Raising a lower bound a few operators at a time: 6 electrons in 5 orbitals of Si₅ as a trigonal bipyramid with edges of 3.25 Å

Si₅, as a trigonal bipyramid (apexes last) with edges of 3.25 Å. We keep 6 electrons in 5 localized RHF/6-31G orbitals, and freeze the other 64. Filled in the mean field: 1 = s(Si4), 2 = σ(Si2–Si3–Si4), 3 = σ(Si2–Si3–Si5). Empty: 4 = σ*(Si3–Si4), 5 = σ*(Si3–Si5).

Let a_p and b_p remove an up and a down electron from orbital p, and E_pq = a_p†a_q + b_p†b_q. Then H = Σ h_pq E_pq + ½ Σ (pq|rs) (E_pq E_rs − δ_qr E_ps) is defined by these rounded integrals, with h_pq = h_qp and (pq|rs) = (qp|rs) = (rs|pq). Any others are set to zero. That can drop small repulsion integrals, apart from their mean field, which we add to h. With that and the rounding, this H is only a model of the active space. Energies are in millihartree.
h11 = −1672, h22 = −1422, h33 = −1255, h44 = −1317, h55 = −1001, h12 = −92, h13 = 13, h14 = 77, h15 = −7, h23 = −21, h24 = 55, h25 = 25, h34 = −26, h35 = −141, h45 = −21
(11|11) = 426, (11|22) = 227, (11|33) = 133, (11|44) = 301, (11|55) = 117, (22|22) = 270, (22|33) = 211, (22|44) = 258, (22|55) = 186, (33|33) = 270, (33|44) = 186, (33|55) = 258, (44|44) = 290, (44|55) = 164, (55|55) = 290
(12|12) = 21, (13|13) = 2, (14|14) = 53, (23|23) = 16, (24|24) = 70, (25|25) = 8, (34|34) = 8, (35|35) = 70, (45|45) = 5
(11|14) = 12, (11|15) = 12, (11|23) = −7, (11|24) = −91, (11|25) = −11, (11|34) = 18, (11|35) = 22, (11|45) = 7, (22|12) = 18, (22|13) = −4, (22|14) = −29, (22|23) = 2, (22|24) = 12, (22|25) = −9, (22|34) = 4, (22|35) = 46, (22|45) = −4, (33|12) = 6, (33|14) = −17, (33|15) = −5, (33|23) = 2, (33|24) = 46, (33|25) = 4, (33|34) = −9, (33|35) = 12, (33|45) = −4, (44|12) = 12, (44|13) = −2, (44|14) = −16, (44|15) = 4, (44|23) = −6, (44|24) = −27, (44|25) = −13, (44|34) = 7, (44|35) = 42, (44|45) = −2, (55|12) = 4, (55|14) = −14, (55|15) = −6, (55|23) = −6, (55|24) = 42, (55|25) = 7, (55|34) = −13, (55|35) = −27, (55|45) = −2
(12|13) = −4, (12|14) = −32, (12|15) = −2, (12|23) = −2, (12|24) = −3, (12|25) = −2, (12|35) = 3, (13|14) = 6, (13|35) = −3, (14|15) = 4, (14|24) = −4, (14|35) = −6, (14|45) = 2, (15|24) = −4, (15|35) = 2, (23|24) = 2, (23|25) = 8, (23|34) = 8, (23|35) = 2, (23|45) = 5, (24|34) = −11, (24|35) = 17, (24|45) = −8, (25|34) = 4, (25|35) = −11, (25|45) = 5, (34|45) = 5, (35|45) = −8

E₀ is the lowest energy of this finite-basis H for 6 electrons with total spin 0. ⟨H⟩ is linear in the moments γ_pq = ⟨E_pq⟩ and Γ(pq|rs) = ⟨E_pq E_rs⟩ − δ_qr γ_ps, the spin-free one- and two-electron reduced density matrices (RDMs). As H is real, we can take the state to be real, with γ_pq = γ_qp and Γ(pq|rs) = Γ(rs|pq) = Γ(qp|sr). Minimizing ⟨H⟩ over all values of the moments that meet a chosen set of necessary conditions is a semidefinite program, and gives a lower bound (the variational 2-RDM method, or bootstrap).

Our operators are the excitations E_pq, the triplet excitations M_pq = √6 b_p†a_q, the singlet pairs S_pq = b_q a_p + b_p a_q, the triplet pairs T_pq = √6 a_q a_p, the hole pairs S† and T†, and c_p = √2 a_p and c†. The square roots only clear fractions. Averaging a state over all directions of its spin leaves γ and Γ unchanged, so we always do so, for trial states too. Then γ and Γ determine the averages of our operators' products. Normal ordering gives
⟨E_pq†E_rs⟩ = δ_pr γ_qs + Γ(qp|rs)
⟨M_pq†M_rs⟩ = 3δ_pr γ_qs − Γ(qp|rs) − 2Γ(qs|rp)
⟨S_pq†S_rs⟩ = Γ(pr|qs) + Γ(ps|qr)
⟨T_pq†T_rs⟩ = Γ(pr|qs) − Γ(ps|qr)
For holes, add 2δ_pq w_rs + 2δ_rs w_pq − δ_ps w_rq − δ_rq w_ps to each Γ(pq|rs), where w = δ − γ.

The N-representability conditions that we impose are:
- Sum rules, two for the number of electrons and one for the total spin: Σ γ_pp = 6, Σ_r Γ(pq|rr) = 5γ_pq and Σ_r Γ(pr|rq) = −γ_pq.
- Box bounds: 0 ≤ γ_pp ≤ 2, 0 ≤ Γ(pp|qq) ≤ 4, and any other γ is within ±1 and Γ within ±2.
- ⟨A†A⟩ ≥ 0 for each single operator A above.
- The square O†O has ⟨O†O⟩ ≥ 0 for every real combination O of the operators in a chosen basis, so that their moment matrix ⟨A†B⟩ is positive semidefinite. It has a block for each type of operator, and the constant 1 counts as type E. Complete blocks give the P (S, T), Q (S†, T†) and G (E, M) conditions.

This H is small enough to diagonalize, so we do that first. To make a trial state, we take the main kets of the exact lowest state, and optimize and round their amplitudes. This trial state, which we don't normalize, gives an upper bound. In its kets, pq creates the singlet pair a_p†b_q† + a_q†b_p†, and pp creates a_p†b_p†.
ψ = 500|11 22 33⟩ − 95|11 33 44⟩ − 91|11 22 55⟩ − 31|22 33 44⟩ − 18|11 23 55⟩ − 17|11 23 44⟩ + 17|11 44 55⟩ − 17|12 33 44⟩ − 12|11 22 35⟩ − 11|11 24 33⟩ + 8|11 23 45⟩ − 6|11 22 44⟩ − 6|11 24 35⟩ − 6|11 33 45⟩ − 6|11 33 55⟩ + 6|22 44 55⟩ − 5|14 22 33⟩ − 4|11 22 45⟩ + 4|11 25 44⟩ + 4|11 34 55⟩ + 4|13 22 55⟩ + 4|14 22 35⟩ + 4|15 24 33⟩ + 3|12 44 55⟩ − 3|22 33 45⟩ + 2|14 25 33⟩ + 2|22 35 44⟩ + |12 35 44⟩ + |22 34 55⟩
Its energy is U ≈ −5559.031, and its correlation energy, counted from its first ket, is 33. The orbitals hold 1.99, 1.92, 1.93, 0.09 and 0.07 electrons. By the gap we mean U minus the lower bound, and by a gain or loss a rise or fall of the lower bound. We also solve with complete blocks beforehand, and use that bound and E₀ to judge our progress and decide when to stop.

We start from the 75 operators that come nearest to annihilating ψ, and add 3 by a quick search that, after each solve, takes the candidate with the highest estimated gain per operator. That gives this basis:
Block E: all but the constant, E11, E22, E33, E41, E42, E43 and E51
Block M: all but M41, M42, M43, M51, M52 and M53
Block S: all but S11, S12, S13, S22, S23 and S33
Block S†: all but S45† and S55†
Block T: all but T12, T13 and T23
Block T†: all but T25†, T34† and T45†
Block c: c4, c5
Block c†: c1†, c2†, c3†
The bound is then −5627.2.

At each step we look for single operators or small groups that would rule out the current minimizer, and shortlist them, mainly by cheap estimates that use ψ. We try each candidate by solving again, and keep the one that raises the bound most per operator. Those that we show or work through are picked afterwards: the winner, and a sample that favours large gains and violations. Choices are made before rounding, and ties or very near ties are broken arbitrarily. Gains, losses and computed bounds follow from the rounded gaps, so a very small gain or loss shows as zero. Moments, matrix entries, weights and other diagnostics are each rounded from unrounded values, so they can disagree in the last digits, or show as zero when small. Numbers are computed in floating point unless they are called proved. Proved bounds are rounded outwards, and the windows between them come from the printed numbers, as do percentages. By the minimizer we mean the optimal moments, taken near their analytic centre if they aren't unique.

The dual solution is a certificate: it writes ⟨H⟩ as the bound plus nonnegative terms, such as weighted squares. A term's slack is its value in ψ, so the slacks add up to the gap and show where the bound, or ψ, falls short. In a tight certificate, an operator's square can therefore have a large weight only if the operator nearly annihilates ψ. A certificate's split into squares isn't unique, so squares that we quote in different places can come from different splits.

Step 1. The gap is 68.2. We try 30 candidates, and show 10.
Slack in each block or other part of the certificate, leaving out any that rounds to zero: box bounds 32, E 19, M 5, S 3, S† 8, T 1.
(a) The minimizer has Γ(14|15) = −2 (−0.01 in ψ; coefficient 8 in ⟨H⟩, counting every term with this moment), γ11 = 1.96, γ44 = 0.23, γ55 = 0.22, Γ(11|11) = 1.95, Γ(44|55) = 0.24 and Γ(45|54) = −0.01. For O = S11† + 0.8 S45†,
⟨O†O⟩ = [4 − 4γ11 + 2Γ(11|11)] + 0.64[2 − γ44 − γ55 + Γ(44|55) + Γ(45|54)] + 3.2Γ(14|15) = 0.06 + 1.14 − 6.40 = −5.20, against 1.2 in ψ.
Adding S45† would constrain Γ(14|15) and Γ(15|24), whose box-bound terms have slack 16 + 16 = 32. It gains 35.4.
(b) The minimizer has Γ(25|34) = −0.33 (−0.01 in ψ; coefficient 8 in ⟨H⟩) and Γ(25|54) = −0.07 (0.00 in ψ; coefficient 10 in ⟨H⟩). For A = E25, B = E45, C = E35 and D = E43,
⟨A†A⟩ = γ55 + Γ(25|52) = 0.115
⟨A†B⟩ = Γ(25|54) = −0.075, ⟨B†B⟩ = γ55 + Γ(45|54) = 0.21
⟨A†C⟩ = Γ(25|53) = −0.068, ⟨B†C⟩ = Γ(35|54) = −0.02, ⟨C†C⟩ = γ55 + Γ(35|53) = 0.25
⟨A†D⟩ = Γ(25|34) = −0.332, ⟨B†D⟩ = γ35 + Γ(34|45) = −0.21, ⟨C†D⟩ = Γ(34|35) = −0.04, ⟨D†D⟩ = γ33 + Γ(34|43) = 1.73
So O = A + 0.6B + 0.3C + 0.3D has ⟨O†O⟩ = −0.051, against 0.18 in ψ.
Adding E43 gains 2.2.
(c) The minimizer has Γ(11|44) = 0.40, Γ(11|55) = 0.39, Γ(14|41) = −0.20 and Γ(15|51) = −0.18. For O = M15 − 0.7 M41,
⟨O†O⟩ = [3γ55 − 2Γ(11|55) − Γ(15|51)] + 0.49[3γ11 − 2Γ(11|44) − Γ(14|41)] + 4.2Γ(14|15) = 0.06 + 2.59 − 8.40 = −5.75, against 2.8 in ψ.
Adding M41 would constrain Γ(14|15) and Γ(15|24), whose box-bound terms have slack 16 + 16 = 32. It gains 28.9.
Gains from other candidates: E51 → 28.9; M42 → 15.4; M51 → 18.6; M52 → 18.2; S11 → 14.8; S22 → 6.3; T12 → 6.7.
We keep S45†, which puts a singlet pair into σ*(Si3–Si4) and σ*(Si3–Si5). The new certificate has S45† in the square of S23† − 0.78 S12† + 0.71 S25† + 0.39 S11† + 0.24 S45† + …, with weight 22, and its cross terms with S45† supply all of the coefficient 8 of Γ(14|15) in ⟨H⟩.

If a square averages to −v at the minimizer, forcing it up to zero should raise the bound by about kv²/2, where k is its stiffness. A new operator often gains more than that, since it allows other squares too. One extra solve gives the stiffness of every square: 1/k = gᵀ(∇²Φ)⁻¹g, where g is the gradient of that average with respect to the independent moments, and Φ = −μ Σ log det is the interior-point solver's barrier, summed over the blocks and scalar inequalities, at the central path's point with μ = gap/200. These estimates can be a poor guide, so we leave them out at steps where box bounds account for much of the gap, and out of a step's table, or its set of worked examples, if that has an estimate far above the gap.

Step 2. The gap is 32.8. We try 29 candidates, and show 9.
Slack by part: E 14.9, M 4.1, S 3.9, S† 9.1, T 0.5, T† 0.3.
Terms with most slack, taking at most one from each block: the square of E35 + 0.43 E53 + 0.35 E24 − 0.19 E14 + … with weight 80 has 11; the square of S22† − 0.64 S23† + 0.61 S11† + 0.45 S44† + … with weight 31 has 6; the square of S55 − 0.64 S35 + 0.21 S25 + 0.2 S45 + … with weight 22 has 2.6.
(a) The minimizer has γ55 = 0.20 (0.07 in ψ). For A = T35†, B = T25† and C = T34†,
⟨A†A⟩ = 6 − 3γ33 − 3γ55 + Γ(33|55) − Γ(35|53) = 0.007
⟨A†B⟩ = −3γ23 + Γ(23|55) − Γ(25|53) = −0.098, ⟨B†B⟩ = 6 − 3γ22 − 3γ55 + Γ(22|55) − Γ(25|52) = 0.36
⟨A†C⟩ = −3γ45 + Γ(33|45) − Γ(34|53) = −0.041, ⟨B†C⟩ = Γ(23|54) − Γ(24|53) = −0.14, ⟨C†C⟩ = 6 − 3γ33 − 3γ44 + Γ(33|44) − Γ(34|43) = 0.31
So O = A + 0.3B + 0.3C has ⟨O†O⟩ = −0.041, against 0.015 in ψ.
Adding T25† and T34† would give the enlarged matrix the lowest eigenvalue −0.061, whose eigenvector's square has stiffness 180, which suggests a gain of 0.3. They gain 1.4, and separately they gain 0.6 and 0.2.
(b) The minimizer has Γ(35|35) = −0.67 (−0.35 in ψ; coefficient 70 in ⟨H⟩), Γ(33|33) = 1.67 (1.92 in ψ), γ33 = 1.83, γ55 = 0.20 and Γ(55|55) = 0.04. For O = S33† + 0.4 S55†,
⟨O†O⟩ = [4 − 4γ33 + 2Γ(33|33)] + 0.16[4 − 4γ55 + 2Γ(55|55)] + 1.6Γ(35|35) = 0.02 + 0.52 − 1.07 = −0.53, against 0.19 in ψ.
Adding S55† would give eigenvalue −0.56 and stiffness 39, so we expect 6.1. It gains 10.3.
(c) The minimizer has Γ(33|55) = 0.14 (0.01 in ψ) and Γ(35|53) = 0.06. For O = M35 − 0.4 M53,
⟨O†O⟩ = [3γ55 − 2Γ(33|55) − Γ(35|53)] + 0.16[3γ33 − 2Γ(33|55) − Γ(35|53)] + 2.4Γ(35|35) = 0.26 + 0.82 − 1.61 = −0.53, against 0.29 in ψ.
Adding M53 would give eigenvalue −0.53 and stiffness 23, so we expect 3.2. It gains 4.8.
Gains from other candidates: E11 → 1.3; E42 → 6.6; M52 → 0.8; S12 → 0.7; S33 → 7.3; T23 → 0.3.
We keep S55†, which puts a singlet pair into σ*(Si3–Si5). To see why S33† and S55† go together, note that S33†|11 22 55⟩ = S55†|11 22 33⟩. These kets have amplitudes −91 and 500 in ψ, so they cancel in S33† + 0.18 S55†. Its square averages to 0.0019 in ψ, against 0.13 for S33† alone. The new certificate has S55† in the square of S33† + 0.27 S55† − 0.26 S23† − 0.2 S35† + …, with weight 41, and its cross terms with S55† supply 45 of the coefficient 70 of Γ(35|35) in ⟨H⟩.

Step 3. The gap is 22.53. We try 28 candidates, and show 12.
(a) The minimizer has Γ(24|24) = −0.50 (−0.36 in ψ; coefficient 70 in ⟨H⟩), Γ(22|22) = 1.82 and Γ(44|44) = 0.06. For O = S44 + 0.3 S22,
⟨O†O⟩ = 2Γ(44|44) + 0.18Γ(22|22) + 1.2Γ(24|24) = 0.120 + 0.328 − 0.600 = −0.152, against 0.081 in ψ.
Adding S22 would give eigenvalue −0.19 and stiffness 170, so we expect 3.1. It gains 4.02.
(b) The minimizer has Γ(24|35) = −0.42 (−0.08 in ψ; coefficient 34 in ⟨H⟩). For A = E24, B = E35, C = E42 and D = E53,
⟨A†A⟩ = γ44 + Γ(24|42) = 0.14
⟨A†B⟩ = Γ(24|53) = 0.07, ⟨B†B⟩ = γ55 + Γ(35|53) = 0.14
⟨A†C⟩ = Γ(24|24) = −0.50, ⟨B†C⟩ = Γ(24|35) = −0.42, ⟨C†C⟩ = γ22 + Γ(24|42) = 1.81
⟨A†D⟩ = Γ(24|35) = −0.42, ⟨B†D⟩ = Γ(35|35) = −0.45, ⟨C†D⟩ = Γ(24|53) = 0.07, ⟨D†D⟩ = γ33 + Γ(35|53) = 1.84
So O = A + 0.9B + 0.4C + 0.4D has ⟨O†O⟩ = −0.38, against 0.16 in ψ.
Adding E42 would give eigenvalue −0.22 and stiffness 300, so we expect 7.3. It gains 7.71.
(c) The minimizer has Γ(11|22) = 3.62 (3.82 in ψ) and Γ(12|21) = −1.80 (−1.91 in ψ; coefficient 21 in ⟨H⟩). For A = T12† and B = T45†,
⟨A†A⟩ = 6 − 3γ11 − 3γ22 + Γ(11|22) − Γ(12|21) = 0.011
⟨A†B⟩ = Γ(14|25) − Γ(15|24) = −0.43, ⟨B†B⟩ = 6 − 3γ44 − 3γ55 + Γ(44|55) − Γ(45|54) = 5.13
So O = A + 0.1B has ⟨O†O⟩ = −0.024, against 0.051 in ψ.
Adding T45† would give eigenvalue −0.074 and stiffness 190, so we expect 0.52. It gains 0.98.
Gains from other candidates: the constant → 0.13; E11 → 0.19; E51 → 0.50; M42 → 0.97; M52 → 0.33; S12 → 0.43; S23 → 0.19; T25† → 0.15; T34† → 0.13.
We keep E42, which moves an electron from σ(Si2–Si3–Si4) to σ*(Si3–Si4). Note that E24|11 33 44⟩ = E42|11 22 33⟩. These kets have amplitudes −95 and 500 in ψ, so they cancel in E24 + 0.19 E42. Its square averages to 0.010 in ψ, against 0.078 for E24 alone. The new certificate has E42 in the square of E24 + 0.68 E12 + 0.49 E35 + 0.3 E42 + …, with weight 40, and its cross terms with E42 supply 24 of the coefficient 70 of Γ(24|24) in ⟨H⟩.

Step 4. The gap is 14.82. We try 31 candidates, and show 6.
Terms with most slack: the square of E12 − 0.77 E44 + 0.62 E55 − 0.51 E34 + … with weight 30 has 3.7; the square of S33† + 0.9 S22† − 0.85 S23† + 0.83 S11† + … with weight 17 has 2.5; the square of M45 + 0.97 M33 + 0.91 M12 − 0.82 M54 + … with weight 5.0 has 2.1.
add | lowest eigenvector of the enlarged matrix | eigenvalue −v | eigenvector's square in ψ | k | kv²/2 | gain
M41 | 0.8 M14 − 0.5 M45 + 0.2 M25 − 0.08 M41 + … | −0.011 | 0.054 | 140 | 0.01 | 0.04
M53 | 0.7 M35 − 0.3 M33 − 0.3 M24 − 0.2 M53 + … | −0.036 | 0.041 | 120 | 0.08 | 0.27
S22 | 0.9 S44 − 0.3 S24 + 0.2 S22 + 0.08 S14 + … | −0.15 | 0.045 | 220 | 2.5 | 3.53
S23 | 0.7 S24 + 0.5 S35 − 0.4 S55 + 0.1 S23 + … | −0.010 | 0.045 | 1900 | 0.10 | 0.21
S33 | 0.9 S55 − 0.3 S35 + 0.2 S33 + 0.05 S44 + … | −0.17 | 0.027 | 280 | 4.0 | 5.28
T25†, T34† | 0.8 T35† + 0.4 T24† + 0.3 T34† + 0.3 T25† + … | −0.026 | 0.011 | 480 | 0.16 | 0.48
We keep S33, which takes a singlet pair from σ(Si2–Si3–Si5). Note that S55|11 22 55⟩ = S33|11 22 33⟩. These kets have amplitudes −91 and 500 in ψ, so they cancel in S55 + 0.18 S33. Its square averages to 0.011 in ψ, against 0.14 for S55 alone. The new certificate has S33 in the square of S55 − 0.6 S35 + 0.24 S25 + 0.19 S33 + …, with weight 43, and its cross terms with S33 supply 32 of the coefficient 70 of Γ(35|35) in ⟨H⟩.

Step 5. The gap is 9.54. We try 31 candidates.
Slack by part: E 3.0, M 1.2, S 1.6, S† 2.8, T 0.5, T† 0.4.
As a check, we then solve for each operator not yet in block E, with these gains: the constant → 0.04; E11 → 0.05; E22 → 0.03; E33 → 0.09; E41 → 1.21; E43 → 0.78; E51 → 0.08.
And for each not yet in block M: M41 → 0.05; M42 → 0.19; M43 → 0.01; M51 → 0.05; M52 → 0.16; M53 → 0.04.
And for each not yet in block S: S11 → 0.24; S12 → 0.16; S13 → 0.04; S22 → 1.71; S23 → 0.86.
And for each not yet in block T: T12 → 0.01; T13 → 0.00; T23 → 0.00.
And for each not yet in block T†: T25† → 0.32; T34† → 0.14; T45† → 0.19.
The best of these is also the best of our candidates. We keep S22, which takes a singlet pair from σ(Si2–Si3–Si4). Note that S44|11 33 44⟩ = S22|11 22 33⟩. These kets have amplitudes −95 and 500 in ψ, so they cancel in S44 + 0.19 S22. Its square averages to 0.034 in ψ, against 0.17 for S44 alone. The new certificate has S22 in the square of S24 − 0.9 S44 − 0.35 S34 − 0.17 S22 + …, with weight 22, and its cross terms with S22 supply 14 of the coefficient 70 of Γ(24|24) in ⟨H⟩.

Step 6. The gap is 7.83. We try 28 candidates, and show 8.
Terms with most slack: the square of E35 + 0.94 E24 − 0.69 E14 − 0.52 E25 + … with weight 25 has 1.6; the square of S11† − 0.56 S23† + 0.36 S22† − 0.35 S24† + … with weight 49 has 1.1.
add | eigenvector | −v | in ψ | k | kv²/2 | gain
1 | 0.8 E14 + 0.5 E35 + 0.3 E24 + 0.09 + … | −0.0053 | 0.013 | 1500 | 0.02 | 0.07
E11 | 0.9 E14 + 0.3 E35 − 0.3 E15 + 0.04 E11 + … | −0.0050 | 0.018 | 1300 | 0.02 | 0.05
E41 | 0.6 E14 − 0.6 E35 − 0.3 E24 + 0.1 E41 + … | −0.043 | 0.029 | 1800 | 1.7 | 1.55
M42, M53 | 0.7 M24 + 0.6 M35 + 0.2 M14 − 0.2 M53 + … | −0.10 | 0.020 | 38 | 0.19 | 0.36
S11, S12 | 0.9 S44 − 0.4 S24 + 0.2 S22 + 0.2 S45 + … | −0.048 | 0.020 | 870 | 1.0 | 1.59
S23 | 0.7 S55 + 0.5 S44 − 0.3 S45 − 0.2 S23 + … | −0.044 | 0.017 | 580 | 0.56 | 0.80
T25†, T34† | 0.7 T35† + 0.4 T34† + 0.4 T24† + 0.3 T25† + … | −0.027 | 0.017 | 700 | 0.26 | 0.61
T45† | 0.7 T13† − 0.5 T12† − 0.4 T24† − 0.06 T45† + … | −0.016 | 0.019 | 680 | 0.09 | 0.21
We keep E41, which moves an electron from s(Si4) to σ*(Si3–Si4).

Step 7. The gap is 6.28. We try 27 candidates, and show 7.
Slack by part: E 1.3, M 0.7, S 1.6, S† 1.8, T 0.5, T† 0.4.
The off-diagonal moments that lower the minimizer's energy most, relative to ψ, are Γ(11|24) = −0.032 (−0.063 in ψ; coefficient −182 in ⟨H⟩), γ14 = −0.050 (−0.019 in ψ; coefficient 154 in ⟨H⟩), Γ(22|35) = −0.12 (−0.07 in ψ; coefficient 92 in ⟨H⟩) and Γ(11|34) = −0.10 (0.00 in ψ; coefficient 36 in ⟨H⟩).
add | eigenvector | −v | in ψ | k | kv²/2 | gain
E22, E33 | 0.5 E55 − 0.4 E44 + 0.4 E33 − 0.4 E22 + … | −0.030 | 0.0055 | 1100 | 0.50 | 1.65
E22, E33, E43 | 0.4 E44 − 0.4 E55 − 0.4 E24 + 0.4 E22 + … | −0.036 | 0.011 | 1100 | 0.71 | 2.66
E33 | 0.7 E14 + 0.5 E35 + 0.4 E24 + 0.04 E33 + … | −0.0045 | 0.0037 | 3400 | 0.03 | 0.10
M42, M53 | 0.7 M24 + 0.6 M35 − 0.2 M55 − 0.2 M53 + … | −0.090 | 0.025 | 29 | 0.12 | 0.18
S11 | 0.8 S44 − 0.5 S24 + 0.2 S34 + 0.08 S11 + … | −0.019 | 0.019 | 2700 | 0.49 | 0.77
S12 | 0.8 S44 − 0.5 S24 + 0.2 S34 − 0.09 S12 + … | −0.015 | 0.022 | 2900 | 0.33 | 0.54
S23 | 0.7 S55 + 0.5 S44 − 0.3 S45 − 0.2 S23 + … | −0.048 | 0.019 | 560 | 0.65 | 0.87
We keep E22, E33 and E43. The sum E33 + E55 counts the electrons in σ(Si2–Si3–Si5) and σ*(Si3–Si5) together, and that number fluctuates much less than its parts: its variance is 0.0066 in ψ, against 0.13 for E33 alone. The new certificate has E33 in the square of E24 − 0.75 E44 + 0.69 E55 + 0.63 E33 + …, with weight 37.

Step 8. The gap is 3.62. We try 24 candidates, and show 7.
Terms with most slack: the square of E24 − 0.55 E44 + 0.49 E55 + 0.45 E33 + … with weight 63 has 0.6; the square of S44 + 0.52 S55 − 0.49 S24 + 0.31 S34 + … with weight 10 has 0.5.
Off the diagonal, the energy is lowered most by Γ(11|34) = −0.07 (0.00 in ψ; coefficient 36 in ⟨H⟩), γ25 = −0.04 (0.00 in ψ; coefficient 50 in ⟨H⟩) and γ14 = −0.030 (−0.019 in ψ; coefficient 154 in ⟨H⟩).
add | eigenvector | −v | in ψ | k | kv²/2 | gain
M41, M42, M53 | 0.7 M35 + 0.7 M24 − 0.2 M14 − 0.2 M42 + … | −0.20 | 0.032 | 31 | 0.62 | 1.08
M42 | 0.8 M24 + 0.3 M35 − 0.2 M33 − 0.2 M42 + … | −0.043 | 0.040 | 160 | 0.15 | 0.54
M42, M53 | 0.7 M24 + 0.7 M35 − 0.2 M42 − 0.2 M53 + … | −0.19 | 0.034 | 33 | 0.60 | 1.00
M43 | 0.7 M33 − 0.4 M44 + 0.3 M13 − 0.04 M43 + … | −0.0049 | 0.014 | 780 | 0.01 | 0.04
M53 | 0.8 M35 + 0.3 M24 − 0.3 M14 − 0.2 M53 + … | −0.044 | 0.051 | 120 | 0.12 | 0.18
S23 | 0.7 S55 + 0.6 S44 − 0.4 S45 − 0.1 S23 + … | −0.026 | 0.012 | 700 | 0.24 | 0.29
T25†, T34† | 0.7 T35† + 0.3 T34† − 0.3 T14† + 0.3 T25† + … | −0.018 | 0.014 | 1300 | 0.21 | 0.30
We keep M42, which moves an electron from σ(Si2–Si3–Si4) to σ*(Si3–Si4) and flips its spin. Note that M24|11 33 44⟩ = −M42|11 22 33⟩. These kets have amplitudes −95 and 500 in ψ, so they cancel in M24 − 0.19 M42. Its square averages to 0.017 in ψ, against 0.22 for M24 alone. The new certificate has M42 in the square of M24 − 0.61 M22 + 0.36 M14 − 0.17 M42 + …, with weight 25, and its cross terms with M42 supply 26 of the coefficient 70 of Γ(24|24) in ⟨H⟩.

Step 9. The gap is 3.08. We try 21 candidates.
As a check, we then solve for each operator not yet in block E, with these gains: the constant → 0.38; E11 → 0.38; E51 → 0.10.
And for each not yet in block M: M41 → 0.06; M43 → 0.22; M51 → 0.01; M52 → 0.04; M53 → 0.46.
And for each not yet in block S: S11 → 0.08; S12 → 0.04; S13 → 0.02; S23 → 0.42.
And for each not yet in block T: T12 → 0.01; T13 → 0.00; T23 → 0.01.
And for each not yet in block T†: T25† → 0.10; T34† → 0.05; T45† → 0.02.
The best of these is also the best of our candidates. We keep M53, which moves an electron from σ(Si2–Si3–Si5) to σ*(Si3–Si5) and flips its spin.

Step 10. The gap is 2.622. We try 19 candidates, and show 7.
Off the diagonal, the energy is lowered most by Γ(11|24) = −0.055 (−0.063 in ψ; coefficient −182 in ⟨H⟩), Γ(14|14) = −0.147 (−0.118 in ψ; coefficient 53 in ⟨H⟩), Γ(24|35) = −0.101 (−0.076 in ψ; coefficient 34 in ⟨H⟩) and Γ(24|34) = 0.090 (0.061 in ψ; coefficient −22 in ⟨H⟩).
add | eigenvector | −v | in ψ | k | kv²/2 | gain
1 | 0.4 E33 + 0.4 E55 − 0.3 E35 − 0.6 + … | −0.0019 | 0.0020 | 94000 | 0.17 | 0.448
M41 | 0.7 M14 − 0.6 M35 − 0.3 M24 − 0.07 M41 + … | −0.015 | 0.0076 | 470 | 0.053 | 0.079
M43 | 0.9 M24 − 0.2 M25 − 0.2 M35 + 0.06 M43 + … | −0.014 | 0.0072 | 1100 | 0.11 | 0.227
M52 | 0.9 M35 + 0.3 M55 − 0.2 M34 + 0.06 M52 + … | −0.018 | 0.0087 | 790 | 0.13 | 0.204
S23 | 0.7 S55 + 0.6 S44 − 0.2 S45 − 0.1 S23 + … | −0.037 | 0.013 | 660 | 0.45 | 0.403
T12 | 0.7 T35 + 0.6 T24 − 0.3 T34 − 0.006 T12 + … | −0.00020 | 0.015 | 3700 | <0.001 | 0.001
T25†, T34† | 0.8 T35† + 0.4 T24† − 0.3 T14† + 0.3 T25† + … | −0.018 | 0.0079 | 1800 | 0.29 | 0.300
We keep the constant.

Step 11. The gap is 2.174. We try 16 candidates, and show 7.
Slack by part: E 0.86, M 0.54, S 0.23, S† 0.40, T 0.11, T† 0.03.
Terms with most slack: the square of E35 + 0.73 E24 − 0.32 E14 − 0.53 + … with weight 64 has 0.37; the square of M24 + 0.79 M33 − 0.73 M35 + 0.48 M14 + … with weight 12 has 0.27.
(a) The minimizer has Γ(25|35) = 0.091 (0.064 in ψ; coefficient −22 in ⟨H⟩), Γ(22|33) = 3.70, Γ(23|32) = −1.83, Γ(23|33) = 0.02, Γ(33|33) = 1.91, Γ(35|35) = −0.351 and Γ(55|55) = 0.0696. For O = S55 + 0.2 S33 − 0.1 S23,
⟨O†O⟩ = 2Γ(55|55) + 0.08Γ(33|33) + 0.01[Γ(22|33) + Γ(23|32)] + 0.8Γ(35|35) − 0.4Γ(25|35) − 0.08Γ(23|33) = 0.1392 + 0.1528 + 0.0187 − 0.2808 − 0.0364 − 0.0016 = −0.0081, against 0.0045 in ψ.
Adding S23 would give eigenvalue −0.035 and stiffness 640, so we expect 0.39. It gains 0.331.
(b) The minimizer has γ55 = 0.086 (0.073 in ψ) and γ23 = 0.032 (0.024 in ψ; coefficient −42 in ⟨H⟩). For A = T35†, B = T24†, C = T25† and D = T34†,
⟨A†A⟩ = 6 − 3γ33 − 3γ55 + Γ(33|55) − Γ(35|53) = 0.012
⟨A†B⟩ = Γ(23|45) − Γ(25|43) = −0.005, ⟨B†B⟩ = 6 − 3γ22 − 3γ44 + Γ(22|44) − Γ(24|42) = 0.028
⟨A†C⟩ = −3γ23 + Γ(23|55) − Γ(25|53) = −0.050, ⟨B†C⟩ = −3γ45 + Γ(22|45) − Γ(24|52) = −0.010, ⟨C†C⟩ = 6 − 3γ22 − 3γ55 + Γ(22|55) − Γ(25|52) = 0.204
⟨A†D⟩ = −3γ45 + Γ(33|45) − Γ(34|53) = −0.007, ⟨B†D⟩ = −3γ23 + Γ(23|44) − Γ(24|43) = −0.046, ⟨C†D⟩ = Γ(23|54) − Γ(24|53) = −0.078, ⟨D†D⟩ = 6 − 3γ33 − 3γ44 + Γ(33|44) − Γ(34|43) = 0.18
So O = A + 0.6B + 0.4C + 0.3D has ⟨O†O⟩ = −0.019, against 0.010 in ψ.
Adding T25† and T34† would give eigenvalue −0.015 and stiffness 2000, so we expect 0.23. They gain 0.171, and separately they gain 0.031 and 0.048.
Gains from other candidates: E51 → 0.117; M41 → 0.102; M52 → 0.234; S11 → 0.061; T25† → 0.031.
We keep S23, which takes a singlet pair from σ(Si2–Si3–Si4) and σ(Si2–Si3–Si5).

Step 12. The gap is 1.843. We try 18 candidates, and show 10.
(a) The minimizer has Γ(22|44) = 0.033 (0.029 in ψ) and Γ(24|34) = 0.081 (0.061 in ψ; coefficient −22 in ⟨H⟩). For A = M24, B = M14, C = M42 and D = M43,
⟨A†A⟩ = 3γ44 − 2Γ(22|44) − Γ(24|42) = 0.21994
⟨A†B⟩ = −2Γ(12|44) − Γ(14|42) = −0.0516, ⟨B†B⟩ = 3γ44 − 2Γ(11|44) − Γ(14|41) = 0.0353
⟨A†C⟩ = −3Γ(24|24) = 1.0773, ⟨B†C⟩ = −3Γ(14|24) = −0.1958, ⟨C†C⟩ = 3γ22 − 2Γ(22|44) − Γ(24|42) = 5.688
⟨A†D⟩ = −3Γ(24|34) = −0.242, ⟨B†D⟩ = −3Γ(14|34) = 0.027, ⟨C†D⟩ = 3γ23 − 2Γ(23|44) − Γ(24|43) = 0.035, ⟨D†D⟩ = 3γ33 − 2Γ(33|44) − Γ(34|43) = 5.56
So O = A + 0.45B − 0.17C + 0.04D has ⟨O†O⟩ = −0.0013, against 0.0036 in ψ.
Adding M43 would give eigenvalue −0.010 and stiffness 2200, so we expect 0.11. It gains 0.163.
(b) The minimizer has γ55 = 0.083 (0.073 in ψ). For A = T35†, B = T24† and C = T25†,
⟨A†A⟩ = 6 − 3γ33 − 3γ55 + Γ(33|55) − Γ(35|53) = 0.0072
⟨A†B⟩ = Γ(23|45) − Γ(25|43) = −0.008, ⟨B†B⟩ = 6 − 3γ22 − 3γ44 + Γ(22|44) − Γ(24|42) = 0.020
⟨A†C⟩ = −3γ23 + Γ(23|55) − Γ(25|53) = −0.043, ⟨B†C⟩ = −3γ45 + Γ(22|45) − Γ(24|52) = −0.006, ⟨C†C⟩ = 6 − 3γ22 − 3γ55 + Γ(22|55) − Γ(25|52) = 0.20
So O = A + 0.4B + 0.2C has ⟨O†O⟩ = −0.0062, against 0.0058 in ψ.
Adding T25† would give eigenvalue −0.0065 and stiffness 2900, so we expect 0.061. It gains 0.082.
Gains from other candidates: E51 → 0.117; M41 → 0.093; M51 → 0.010; M52 → 0.121; S11 → 0.101; T12, T13 and T23 → 0.001; T25† and T34† → 0.182; T34† → 0.056.
We keep M43, which moves an electron from σ(Si2–Si3–Si5) to σ*(Si3–Si4) and flips its spin.

In tables, O combines the new operators, and perhaps some already in the basis, so that its square has a negative average at the minimizer.

Steps 13 and 14, showing only what we keep:
step | gap | add | O | ⟨O†O⟩ | in ψ | gain
13 | 1.680 | E51 | (no short one found with round coefficients and a sizeable violation) | – | – | 0.130
14 | 1.550 | M52 | M35 + 0.5 M55 − 0.4 M22 − 0.17 M53 + 0.05 M52 | −0.0074 | 0.0074 | 0.125

With 16 operators added, the bound is −5560.456 and the gap is 1.425. We stop here, because little is left to gain in this way.

To judge what completing one block would gain, we can add up kv²/2 over the negative eigenvectors that it would have at the last minimizer:
block | lowest eigenvalue | Σ kv²/2 | gain
E | 0 | 0 | 0.000
M | −0.016 | 0.11 | 0.155
S | −0.015 | 0.20 | 0.168
T | 0.0020 | 0 | 0.000
T† | −0.011 | 0.13 | 0.148
Completing every block, which gives all of P, Q and G, would leave a gap of 1.066. Adding the T1 and T2 conditions as well, ⟨O†O + OO†⟩ ≥ 0 for every cubic O, would leave 0.153.

To see which of the first 13 choices still matter, we take each out of the final basis in turn:
operators | gain when added | loss if removed now
S45† | 35.4 | 0.302
S55† | 10.3 | 0.434
E42 | 7.71 | 8.53
S33 | 5.28 | 0.343
S22 | 1.71 | 0.328
E41 | 1.55 | 1.197
E22, E33, E43 | 2.66 | 3.19
M42 | 0.54 | 0.939
M53 | 0.46 | 0.611
1 | 0.448 | 0.318
S23 | 0.331 | 0.174
M43 | 0.163 | 0.180
E51 | 0.130 | 0.130

The sum-of-squares certificate for the conditions that we chose, rounded to rational numbers and verified in exact arithmetic, proves E₀ ≥ −5560.456. These are some of its main squares:
weight | operator | slack
118 | S11† − 0.14 S24† + 0.09 S44† + 0.09 S22† + … | 0.04
91 | E24 + 0.65 E33 + 0.62 E55 − 1.39 + … | 0.20
85 | E35 − 0.42 E55 − 0.37 E33 + 0.41 + … | 0.20
28 | E33 + 0.95 E55 − 0.38 E32 − 1.77 + … | 0.16
22 | M24 − 0.59 M22 + 0.37 M14 + 0.18 M21 + … | 0.10
17 | M35 + 0.25 M55 − 0.18 M22 − 0.18 M53 + … | 0.06
Since S11† puts an electron into the nearly full s(Si4), it nearly annihilates ψ, and its square averages to only 0.015 there.

With the trial state, we have proved −5560.456 ≤ E₀ ≤ −5559.030, a window of 1.426, or 4.3% of ψ's correlation energy. Our earlier diagonalization gave E₀ ≈ −5559.181, so the lower bound is off by 1.275 and the upper by 0.151.